Weighted clusters for the spin-1/2 ring-exchange model on the square-hexagon-dodecagon lattice, J = (1, 0.4, 1), K = 0.3

Spins 1/2 sit on the infinite square-hexagon-dodecagon lattice (4.6.12). Its 2D cell has twelve sites (A1 to A12), and A10(−1,1) is A10 shifted by (−1,1) cells. Each cell's 18 bonds form three symmetry classes:
class 1, J₁ = 1: A1–A4, A2–A3, A5–A6, A7–A9, A8–A11, A10–A12 (making dimers)
class 2, J₂ = 0.4: A1–A2, A3–A4, A5–A11, A6–A8, A7–A10, A9–A12 (making dimers)
class 3, J₃ = 1: A1–A5, A2–A10(−1,1), A3–A8(0,1), A4–A9, A6–A7, A11–A12(−1,0) (making dimers)
H = Σ J Sᵢ·Sⱼ + K Σ R counts each bond once, with K = 0.3 and ħ = 1. Each cell has a term R on the rings A1–A2–A3–A4, A5–A6–A8–A11 and A7–A9–A12–A10. It is the cyclic permutation of the four spins plus its inverse. Bound the ground-state energy per site, e.

Bounds are rounded outwards (lower ones down, upper ones up). Gaps and percentages come from the printed numbers.

Let c₁, c₂, c₃ be the means of ⟨S·S⟩ over each class and r that of ⟨R⟩ over the rings. Then e = 0.5 c₁ + 0.2 c₂ + 0.5 c₃ + 0.075 r. One bond has S·S = −3/4, 1/4 at total spin 0, 1, with levels −0.75, 0.25 in classes 1 and 3; −0.3, 0.1 in class 2. R lies between −2 and 2. Term by term, e ≥ −0.75 − (1/2) × 0.3 − (1/4) × 0.6 = −1.0500.

Any state bounds e from above. These repeat a unit along the given cell vectors, perhaps with commuting or disjoint gates on top, so that interval arithmetic can evaluate them on the infinite lattice.
optimized unit | repeated by | e ≤
twelve unentangled spins | (1,0) (0,1) | −0.3 + 10⁻⁶
two 12-site clusters | (1,0) (1,−2) | −0.4676
one 12-site cluster joined by two 4-site gates | (1,0) (0,1) | −0.4729

For Anderson's cluster bound, spread one cell's total couplings, 6 for c₁, 2.4 for c₂, 6 for c₃ and 0.9 for r, over the matching terms in a cluster, to make an operator W. Averaged over its symmetry copies, ⟨W⟩ = 12e in the ground state, so e ≥ λ/12 for its lowest eigenvalue λ. The weights can be tuned, and other terms added with weights that cancel over equivalent places, since neither changes that average. These are six of 48 clusters tried with tuned weights, each the best trade-off of bound and simplicity in its size range, except V, picked as a weaker contrast:
I, A1 with its three neighbours and three further sites: A1, A4, A5, A2, A3, A9, A10(−1,1)
II, A1 with its three neighbours and five further sites: A1, A4, A5, A2, A3, A9, A6, A10(−1,1), A8(0,1)
III, A1 with its three neighbours and seven further sites: A1, A4, A5, A2, A3, A9, A6, A10(−1,1), A11, A7, A8
IV, a hexagon with its six neighbours: A1, A4, A9, A7, A6, A5, A2, A3, A8, A10, A11, A12
V, a square with its four neighbours and four further sites: A1, A2, A3, A4, A5, A9, A8(0,1), A10(−1,1), A6, A7, A11(0,1), A12(−1,1)
VI, a square with its four neighbours and eight further sites: A1, A2, A3, A4, A5, A9, A8(0,1), A10(−1,1), A6, A7, A11(0,1), A12(−1,1), A11, A12, A6(0,1), A7(−1,1)

The table has certified lower bounds on e, with the number of free weights in brackets. The gap is from a row's best bound to the best trial state's energy, relative to 0.4917, that state's depth below the infinite-temperature energy 0.01875.
cluster | sites | bonds by class | equal weights | tuned weights | added pair terms | added four-site terms | gap | seconds
I | 7 | 2+2+3 | −0.5451 | −0.5339 (4) | −0.5305 (11) | −0.5305 (53) | 12% | 0.1
II | 9 | 3+2+4 | −0.5605 | −0.5215 (6) | −0.5130 (22) | −0.5109 (169) | 7.7% | 9
III | 11 | 5+4+4 | −0.5445 | −0.5099 (11) | −0.5075 (37) | not run | 7.0% | 2
IV | 12 | 6+6+3 | −0.6165 | −0.5061 (1) | none free | none free | 6.8% | 0.6
V | 12 | 6+2+6 | −0.5445 | −0.5154 (2) | −0.5094 (5) | −0.5067 (20) | 6.9% | 2
VI | 16 | 6+6+6 | −0.5431 | −0.5125 (3) | −0.5053 (11) | not run | 6.6% | 27
On VI, tuned weights close 44% of the gap from −0.5431 and added pair terms 10%.

Number the sites of IV from 1 to 12. Each row's terms share its weight evenly.
for | terms | equal weight | mean in a ground state of that W | tuned weight
c₁ | 1–2, 3–4, 5–6 | 3 | −0.048 | 5.35
c₁ | 7–8, 9–11, 10–12 | 3 | −0.730 | 0.65
c₂ | 1–7, 2–8, 3–12, 4–10, 5–9, 6–11 | 2.4 | −0.065 | 2.4
c₃ | 1–6, 2–3, 4–5 | 6 | −0.720 | 6
r | 1–7–8–2, 4–3–12–10, 6–5–9–11 | 0.9 | −0.657 | 0.9
Equal weights let c₁ be −0.730 on 7–8 but −0.048 on the equivalent 1–2. Tuning gives these two terms the weights 0.22 and 1.8, and both means become −0.329 in a mixture of the tuned W's lowest states. For total Sᶻ = 0, 1, 2, 3, 4, W's lowest levels are −6.0724, −6.0475, −5.9539, −5.9160, −3.6877, and no other sector goes below the least of them. With these rounded weights, interval Cholesky factorization proves W ≥ −6.0724, so e ≥ −0.5061.

The best lower bound is the table's entry for VI with added pair terms, whose certificate isn't printed. So −0.5053 ≤ e ≤ −0.4729, which is 0.1729 to 0.2053 below the unentangled state's −0.3. Diagonalizing 12 sites with periods (1,0) (0,1) gives an uncertified −0.5039.
uncertified mean | optimum of cluster VI | best trial state | difference × coefficient in e
c₁ | −0.3329 | −0.3446 | −0.0059
c₂ | −0.1555 | −0.1009 | 0.0109
c₃ | −0.4875 | −0.5045 | −0.0085
r | −0.8531 | −0.3767 | 0.0357
The last column adds up to 0.0322, which differs from cluster VI's gap of 0.0324 owing to rounding.

Retuning cluster IV, without added terms, at other values of K gives these bounds, beside its uncertified means:
K | e ≥ | c₁ | c₂ | c₃ | r
−0.3 | −0.5652 | −0.58 | −0.32 | −0.20 | 1.50
−0.1 | −0.5037 | −0.51 | −0.24 | −0.36 | 0.86
0.1 | −0.4842 | −0.39 | −0.19 | −0.50 | −0.04
0.5 | −0.5611 | −0.30 | −0.20 | −0.42 | −1.32
0.7 | −0.6342 | −0.28 | −0.22 | −0.35 | −1.58
1.1 | −0.8062 | −0.26 | −0.24 | −0.26 | −1.81
Used as a trial state at another K, the original ground state has energy e + (0.25 r)(K − 0.3), which can't be below that row's bound. Since e ≤ −0.4729, K = 0.7 gives r ≥ (−0.6342 + 0.4729)/0.1 ≥ −1.613 and K = 0.1 gives r ≤ (−0.4842 + 0.4729)/(−0.05) ≤ 0.226.